Moment hierarchy for the transverse-field Ising antiferromagnet on a bond-depleted triangular lattice, J = (1, 1, 0.8), h = 0.8

Spins 1/2 with Pauli matrices X, Y, Z sit on an infinite triangular lattice with 4/9 of its bonds removed. Its 2D cell has three sites (A, B1, B2), and B1(1,0) is B1 shifted by (1,0) cells. Each cell's five bonds form three symmetry classes:
class 1, J₁ = 1: A–B1, A–B2 (making three-site paths)
class 2, J₂ = 1: A–B1(1,0), A–B2(0,−1) (making three-site paths)
class 3, J₃ = 0.8: B1–B2 (making dimers)
H = Σ J ZᵢZⱼ − h Σ Xᵢ counts each bond once, with h = 0.8. Bound the ground-state energy per site, e.

Bounds and proved ranges are rounded outwards (lower ends down, upper ends up). Gaps and percentages come from the printed numbers.

Let z₁, z₂, z₃ be the means of ⟨ZZ⟩ over each class and x(A), x(B) those of ⟨X⟩ over each letter's sites. Then e = (2/3)z₁ + (2/3)z₂ + (4/15)z₃ − (4/15)x(A) − (8/15)x(B). Squares give a first bound. Products are symmetrized, so that anticommuting strings cancel, and a string outside H is bounded by ±1.
Call A site 0 and B1, B2, B1(1,0), B2(0,−1) sites 1 to 4, with T₁ = Z₀Z₁+Z₀Z₂, T₂ = Z₀Z₃+Z₀Z₄ and T₃ = X₀. For V = 1.49 + T₁ + 0.05 T₂ − 0.92 T₃,
  0 ≤ V² = 2.2201 + 2.98 T₁ + 0.149 T₂ − 2.7416 T₃ + T₁² + 0.1 T₁T₂ − 1.84 T₁T₃ + 0.0025 T₂² − 0.092 T₂T₃ + 0.8464 T₃².
On average T₁ = 2z₁, T₂ = 2z₂, T₃ = x(A), T₁² = 2 + 2z₃, T₁T₂ ≤ 4, T₁T₃ = 0, T₂² ≤ 4, T₂T₃ = 0 and T₃² = 1, so 5.96 z₁ + 0.298 z₂ + 2z₃ − 2.7416 x(A) ≥ −5.4765.
Call B1 site 0 and A, A(−1,0), B2 sites 1 to 3, with T₁ = Z₀Z₁, T₂ = Z₀Z₂, T₃ = Z₀Z₃ and T₄ = X₀. For V = 1.36 + 0.07 T₁ + T₂ + 0.07 T₃ − 0.83 T₄,
  0 ≤ V² = 1.8496 + 0.1904 T₁ + 2.72 T₂ + 0.1904 T₃ − 2.2576 T₄ + 0.0049 T₁² + 0.14 T₁T₂ + 0.0098 T₁T₃ − 0.1162 T₁T₄ + T₂² + 0.14 T₂T₃ − 1.66 T₂T₄ + 0.0049 T₃² − 0.1162 T₃T₄ + 0.6889 T₄².
On average T₁ = z₁, T₂ = z₂, T₃ = z₃, T₄ = x(B), T₁² = 1, T₁T₂ ≤ 1, T₁T₃ = z₁, T₁T₄ = 0, T₂² = 1, T₂T₃ ≤ 1, T₂T₄ = 0, T₃² = 1, T₃T₄ = 0 and T₄² = 1, so 0.2002 z₁ + 2.72 z₂ + 0.1904 z₃ − 2.2576 x(B) ≥ −3.8283.
Multiplying by 0.09727 and 0.2344 and adding gives e ≥ −1.43006 + R, with the remainder R = 0.04002 z₁ + 0.00012 z₂ + 0.0275 z₃ + 0.000009 x(A) − 0.00416 x(B) (rounded away from zero). Since z₁ ≥ −1, z₂ ≥ −1, z₃ ≥ −1, x(A) ≥ −1 and x(B) ≤ 1, R ≥ −0.07181. So e ≥ −1.5019.

Any state bounds e from above. These repeat a unit along the given cell vectors, perhaps with commuting or disjoint gates on top, so that interval arithmetic can evaluate them on the infinite lattice.
optimized unit | repeated by | e ≤
three unentangled spins | (1,0) (0,1) | −1.2525
three spins with 5 commuting gates exp(−iθSᶻSᶻ), one a bond, in local axes | (1,0) (0,1) | −1.2582
one 12-site cluster | (2,0) (1,−2) | −1.2576
two 12-site clusters joined by six 4-site gates | (3,−2) (1,2) | −1.2591

The matrix ⟨P†Q⟩ over any list of operators is positive semidefinite in every state. A ground state averaged over symmetries keeps its energy, so entries can be equated under translations and 2 point operations, and many vanish or coincide by spin symmetries and time reversal. Optimizing over the remaining entries, or moments, is a semidefinite program, whose dual certificate is verified in interval arithmetic. Lists are centred on A and B1, with 1 included, and reach is the sum of an operator's sites' distances from the centre, in bonds. For example, with A, B1, B1(1,0), B2 as sites 0 to 3, the matrix's real part includes
P \ Q | Z₀ | Z₁ | Z₂ | Z₃ | iY₀
Z₀ | 1 | z₁ | z₂ | z₁ | x(A)
Z₁ | z₁ | 1 | ⟨Z₁Z₂⟩ | z₃ | 0
Z₂ | z₂ | ⟨Z₁Z₂⟩ | 1 | ⟨Z₂Z₃⟩ | 0
Z₃ | z₁ | z₃ | ⟨Z₂Z₃⟩ | 1 | 0
iY₀ | x(A) | 0 | 0 | 0 | 1

rung | operators added (how many at each centre) | moments | e ≥ | relative gap to −1.2591 | uncertified z₁, z₂, z₃, x(A), x(B) | seconds
1 | X, Y, Z to reach 1 (15+12); H's own bond strings to reach 1 (4+3) | 37 | −1.3495 | 7.2% | −0.54, −0.82, −0.17, 0.43, 0.53 | <0.1
2 | X, Y, Z to reach 2 (33+30); H's own bond strings to reach 3 (11+10) | 180 | −1.3070 | 3.8% | −0.62, −0.76, 0.24, 0.46, 0.61 | <0.1
3 | other Pauli strings on bonds to reach 2 (40+32) | 435 | −1.2683 | 0.73% | −0.72, −0.78, 0.51, 0.34, 0.58 | 0.2
4 | products of spins two steps apart to reach 2 (99+72) | 1200 | −1.2628 | 0.29% | −0.77, −0.79, 0.62, 0.30, 0.57 | 0.9
5 | three-spin products to reach 2 (162+81) | 1338 | −1.2619 | 0.22% | −0.78, −0.79, 0.63, 0.29, 0.57 | 2
6 | H's own bond strings to reach 4 (13+11); other Pauli strings on bonds to reach 3 (88+80); products of spins two steps apart to reach 3 (117+99) | 4010 | −1.2609 | 0.14% | −0.78, −0.79, 0.64, 0.28, 0.57 | 18
Three-spin products live on connected triples.

Starting from rung 5's −1.2619, each group of operators is either dropped or extended by one shell, and the extensions' gains were used to choose rung 6:
operators | e ≥ if dropped | next reach (how many) | moments | e ≥ if extended
X, Y, Z | −1.2619 | not run | – | –
H's own bond strings | −1.2620 | 4 (13+11) | 1450 | −1.2618
other Pauli strings on bonds | −1.2621 | 3 (88+80) | 3190 | −1.2611
products of spins two steps apart | −1.2626 | 3 (117+99) | 1947 | −1.2615
three-spin products | −1.2628 | not run | – | –
Dropping three-spin products costs most, 0.0009 or 32% of that rung's gap. Of the extensions that were run, that of other Pauli strings on bonds gains most, 0.0008 or 29% of that rung's gap. Adding other Pauli strings on bonds gained 0.0387 at first, but only 0.0002 of that is lost by dropping them now.

Rung 6 raises the −1.5019 worked out above to −1.2609, with a separate certificate that isn't printed. So −1.2609 ≤ e ≤ −1.2591. Diagonalizing 12 sites with periods (2,−2) (1,1) gives an uncertified −1.2588, which the upper bound rules out for the infinite lattice. Minimizing and maximizing a mean under rung 5 and e ≤ −1.2591 bounds it too.
symmetry-averaged mean | rung 6, uncertified | best trial state | proved range
z₁ | −0.785 | −0.796 | −0.834 to −0.700
z₂ | −0.791 | −0.800 | −0.837 to −0.736
z₃ | 0.638 | 0.657 | not run
x(A) | 0.285 | 0.267 | not run
x(B) | 0.570 | 0.560 | 0.509 to 0.633
ZZ on A–A(1,0) (2 steps) | 0.901 | not run | 0.793 to 0.950
ZZ on A–B1(0,−1) (2 steps) | −0.767 | not run | −0.827 to −0.593
ZZ on A–B1(1,−1) (3 steps) | −0.773 | not run | −0.831 to −0.673
ZZ on A–B1(0,1) (3 steps) | −0.773 | not run | not run
ZZ on A–A(1,−1) (4 steps) | 0.908 | not run | not run

At other values of h, rung 5 and a state with commuting gates, its repeating unit and angles chosen afresh for each row, give these bounds, beside some of the rung's uncertified means:
h | e ≥ | e ≤ | relative gap | x(A) | x(B) | ZZ on A–A(1,0)
0.2 | −1.0794 | −1.0793 | 0.0093% | 0.05 | 0.16 | 1.00
0.4 | −1.1169 | −1.1167 | 0.018% | 0.11 | 0.32 | 0.99
0.6 | −1.1779 | −1.1769 | 0.085% | 0.19 | 0.45 | 0.96
1 | −1.3703 | −1.3592 | 0.82% | 0.46 | 0.69 | 0.69
1.2 | −1.5083 | −1.4798 | 1.9% | 0.67 | 0.78 | 0.32
1.6 | −1.8296 | −1.7889 | 2.3% | 0.81 | 0.87 | 0.18